Ground-state bootstrap of three planar rotors with gear-like coupling

The angles φⱼ have period 2π, and nⱼ = −i ∂/∂φⱼ has no cut-off. H = n₁² + n₂² + n₃² + V, with
  V = −4 cos 2φ₁ − 4 cos 2φ₂ − 4 cos(φ₂ + φ₃) − 4 cos 2φ₃ − 4 cos(2φ₁ + φ₃).
Bound the ground energy E₀ on both sides.

Bounds are rounded outwards (lower ones down, upper ones up). Gaps and growth factors come from the printed numbers.

The ground state is invariant under φ₁ → φ₁ + π and (φ₁, φ₂, φ₃) → (−φ₁, −φ₂, −φ₃). For an angle θ, write i[H, θ] = 2κm with [θ, m] = i, and V′ = i[m, V]. The stationarity of m sin tθ is the recursion 2κt⟨m cos tθ m⟩ = ⟨V′ sin tθ⟩ − ½κt³⟨cos tθ⟩. For instance, at t = 1:
  θ = 2φ₁ + φ₃: κ = 5, m = 0.4n₁ + 0.2n₃, V′ = 3.2 sin 2φ₁ + 0.8 sin(φ₂ + φ₃) + 1.6 sin 2φ₃ + 4 sin(2φ₁ + φ₃)
    ⟨m cos θ m⟩ = 0.2 + 0.16⟨cos φ₃⟩ − 0.25⟨cos(2φ₁ + φ₃)⟩ + 0.08⟨cos(2φ₁ − φ₃)⟩ + 0.04⟨cos(2φ₁ − φ₂)⟩ − 0.16⟨cos(4φ₁ + φ₃)⟩ − 0.04⟨cos(2φ₁ + φ₂ + 2φ₃)⟩ − 0.08⟨cos(2φ₁ + 3φ₃)⟩ − 0.2⟨cos(4φ₁ + 2φ₃)⟩
  θ = 2φ₁: κ = 4, m = 0.5n₁, V′ = 4 sin 2φ₁ + 4 sin(2φ₁ + φ₃)
    ⟨m cos θ m⟩ = 0.25 + 0.25⟨cos φ₃⟩ − 0.25⟨cos 2φ₁⟩ − 0.25⟨cos 4φ₁⟩ − 0.25⟨cos(4φ₁ + φ₃)⟩
  θ = 2φ₂: κ = 4, m = 0.5n₂, V′ = 4 sin 2φ₂ + 2 sin(φ₂ + φ₃)
    ⟨m cos θ m⟩ = 0.25 − 0.25⟨cos 2φ₂⟩ + 0.125⟨cos(φ₂ − φ₃)⟩ − 0.25⟨cos 4φ₂⟩ − 0.125⟨cos(3φ₂ + φ₃)⟩

For a real periodic F, H is the local energy ε = (H exp F)/exp F plus a positive form in the operators ∂ⱼ − ∂ⱼF. Take
  F = 0.6 cos 2φ₁ + 0.6 cos 2φ₂ + 0.4 cos(φ₂ + φ₃) + 0.6 cos 2φ₃ + 0.2 cos(2φ₁ + φ₃)
  ∂₁F = −1.2 sin 2φ₁ − 0.4 sin(2φ₁ + φ₃)
  ∂₂F = −1.2 sin 2φ₂ − 0.4 sin(φ₂ + φ₃)
  ∂₃F = −0.4 sin(φ₂ + φ₃) − 1.2 sin 2φ₃ − 0.2 sin(2φ₁ + φ₃)
  ε = −2.42 − 0.48 cos φ₃ − 1.6 cos 2φ₁ − 1.6 cos 2φ₂ − 3.2 cos(φ₂ + φ₃) − 0.96 cos(φ₂ − φ₃) − 1.6 cos 2φ₃ − 3 cos(2φ₁ + φ₃) − 0.24 cos(2φ₁ − φ₃) − 0.08 cos(2φ₁ − φ₂) + 0.72 cos 4φ₁ + 0.72 cos 4φ₂ + 0.48 cos(3φ₂ + φ₃) + 0.16 cos(2φ₂ + 2φ₃) + 0.48 cos(φ₂ + 3φ₃) + 0.72 cos 4φ₃ + 0.48 cos(4φ₁ + φ₃) + 0.08 cos(2φ₁ + φ₂ + 2φ₃) + 0.24 cos(2φ₁ + 3φ₃) + 0.1 cos(4φ₁ + 2φ₃)
A sum of squares proves ε ≥ −11.9, so E₀ ≥ −11.9.

At level L, an operator O combines products of up to L of V's exponentials, and of up to L − 1 with one nⱼ. Every state has ⟨O†O⟩ ≥ 0, and the ground state is stationary and has ⟨O†[H, O]⟩ ≥ 0 too. The least and greatest ⟨H⟩ that they allow bound E₀, by exactly checked semidefinite duals. The gap is from the lower bound to the best trial energy, relative to the zero-point energy, E₀ − min V ≈ 9.71.

L | operators | lower, from ⟨O†O⟩ alone | lower | upper | gap | seconds
1 | 14 | −11.24 | −11.05 | none | 0.079 | 0.1
2 | 90 | −10.337 | −10.298 | 0.21 | 0.0011 | 37

Trial states give E₀ ≤ −10.18 (a product state) and E₀ ≤ −10.287 (all |nⱼ| ≤ 9). With constraints left out at level 2:

restriction | lower | distance from the best trial energy grows by
⟨O†[H, O]⟩ ≥ 0 only at level 1, stationarity kept | −10.335 | ×4.4
no new operator uses 2φ₁ + φ₃ | −10.315 | ×2.5
no new operator uses 2φ₁ | −10.325 | ×3.5

The constraints bound other means too. The last two columns are uncertified.

mean of | certified at level 2, with ⟨H⟩ ≤ the trial energy | an optimum of ⟨O†O⟩ ≥ 0 at level 1 | product state
cos(2φ₁ + φ₃) | [0.698, 0.712] | 0.72 | 0.68
cos(φ₂ + φ₃) | [0.8433, 0.8484] | 0.85 | 0.84
cos 2φ₁ | [0.727, 0.742] | 0.74 | 0.74
cos 2φ₂ | [0.6793, 0.6852] | 0.69 | 0.69

Second-order perturbation theory gives −11.60, which is provably too low. The harmonic approximation min V + ½Σω, with min V ≈ −20 and ω ≈ 5.66, 6.75, 8.63, gives −9.48, which is provably too high.